Quantum Max Cut on the Franklin graph, with weights

On 12 qubits, hᵢⱼ = (1 − SWAPᵢⱼ)/2 projects on a singlet. Bound the top eigenvalue λ of Σ w hᵢⱼ over the 18 edges:
w = 3 on 1–6, 1–12, 2–3, 2–9, 3–8, 4–5, 4–11, 5–10, 6–7, 7–12, 8–9, 10–11
w = 2 on 1–2, 3–4, 5–6, 7–8, 9–10, 11–12

Bounds are rounded outwards (lower ones down, upper ones up). Percentages come from the printed bounds, and the share of λ that the matching achieves is rounded down.

Any state's score bounds λ from below. A maximum cut, {1,3,5,7,9,11} | {2,4,6,8,10,12}, takes every edge, and scores 48/2 as a product state. Singlets on the matching 1–12, 2–9, 3–8, 4–11, 5–10, 6–7 leave 1/4 on the other edges, and score 18 + 30/4 = 25.5.

From above, a star of d edges has Σh ≤ (d+1)/2, so the positive parts of 2⟨h⟩ − 1 form a fractional matching. Its dual, yᵢ + yⱼ ≥ w with y = 3 on {5,11}, 2 on {3,6,9,12} and 1 on {1,2,7,8} (0 elsewhere), gives λ ≤ (48 + 18)/2 = 33.

Squares of Hermitian operators are nonnegative, and expand by h² = h and {hᵢⱼ, hᵢₖ} = (hᵢⱼ + hᵢₖ − hⱼₖ)/2. Images are under the 48 symmetries generated by (5 11)(6 12), (3 9)(4 10), (1 2)(3 6)(4 5)(7 8)(9 12)(10 11) and (1 3 5)(2 4 6)(7 9 11)(8 10 12).
  (9 − 3h₁,₂ − 5(h₁,₆ + h₁,₁₂))² = 81 − 30h₁,₂ − 45(h₁,₆ + h₁,₁₂) − 7.5(h₂,₆ + h₂,₁₂) − 12.5h₆,₁₂, weight 1, 12 images
The weighted sum is ≥ 0, with constant 12×81 = 972. Dropping non-edges, each coefficient of −h should reach 30w:
  1–2, 3–4, 5–6, 7–8, 9–10, 11–12: 2×30 = 60
  12 edges like 1–6: 2×45 = 90
So λ ≤ 972/30 = 32.4.

Diagonalization certifies 31.0911 ≤ λ ≤ 31.0912. Measured from the lower end, the stars are 6.1% off and these squares 4.2%. At level k of a hierarchy, a semidefinite program finds the best sum of squares of degree-k polynomials in Paulis or swaps:
  Pauli level 1 (6 moments): λ ≤ 48.0001, 54% off
  swap level 1 (70 moments): λ ≤ 31.3912, 0.97% off
  Pauli level 2 (70 moments, 0.1 s): λ ≤ 31.2067, 0.37% off
  swap level 1 plus products of two edges (210 moments, 0.4 s): λ ≤ 31.0914, <0.001% off

Uncertified ⟨h⟩ at swap level 1 (in brackets, the top eigenstate), for one edge of each symmetry class: 0.51 (0.46) on 1–2, 0.70 (0.71) on 1–6.

Total spin 6 scores 0. For each lower total spin S, the top eigenvalue, and its bound from swap level 1 with ⟨hS²⟩ = S(S+1)⟨h⟩ imposed:
  S = 5, irrep [11,1], dimension 12 − 1 = 11: 8; bound 8.242
  S = 4, irrep [10,2], dimension 66 − 12 = 54: 15.239; bound 16.210
  S = 3, irrep [9,3], dimension 220 − 66 = 154: 21.472; bound 22.423
  S = 2, irrep [8,4], dimension 495 − 220 = 275: 26.001; bound 26.907
  S = 1, irrep [7,5], dimension 792 − 495 = 297: 29.280; bound 29.897
  S = 0, irrep [6,6], dimension 924 − 792 = 132: 31.091; bound 31.392
Only S = 0 has a bound reaching λ.

By the printed squares alone, the matching achieves 25.5/32.4 ≥ 78.7% of λ.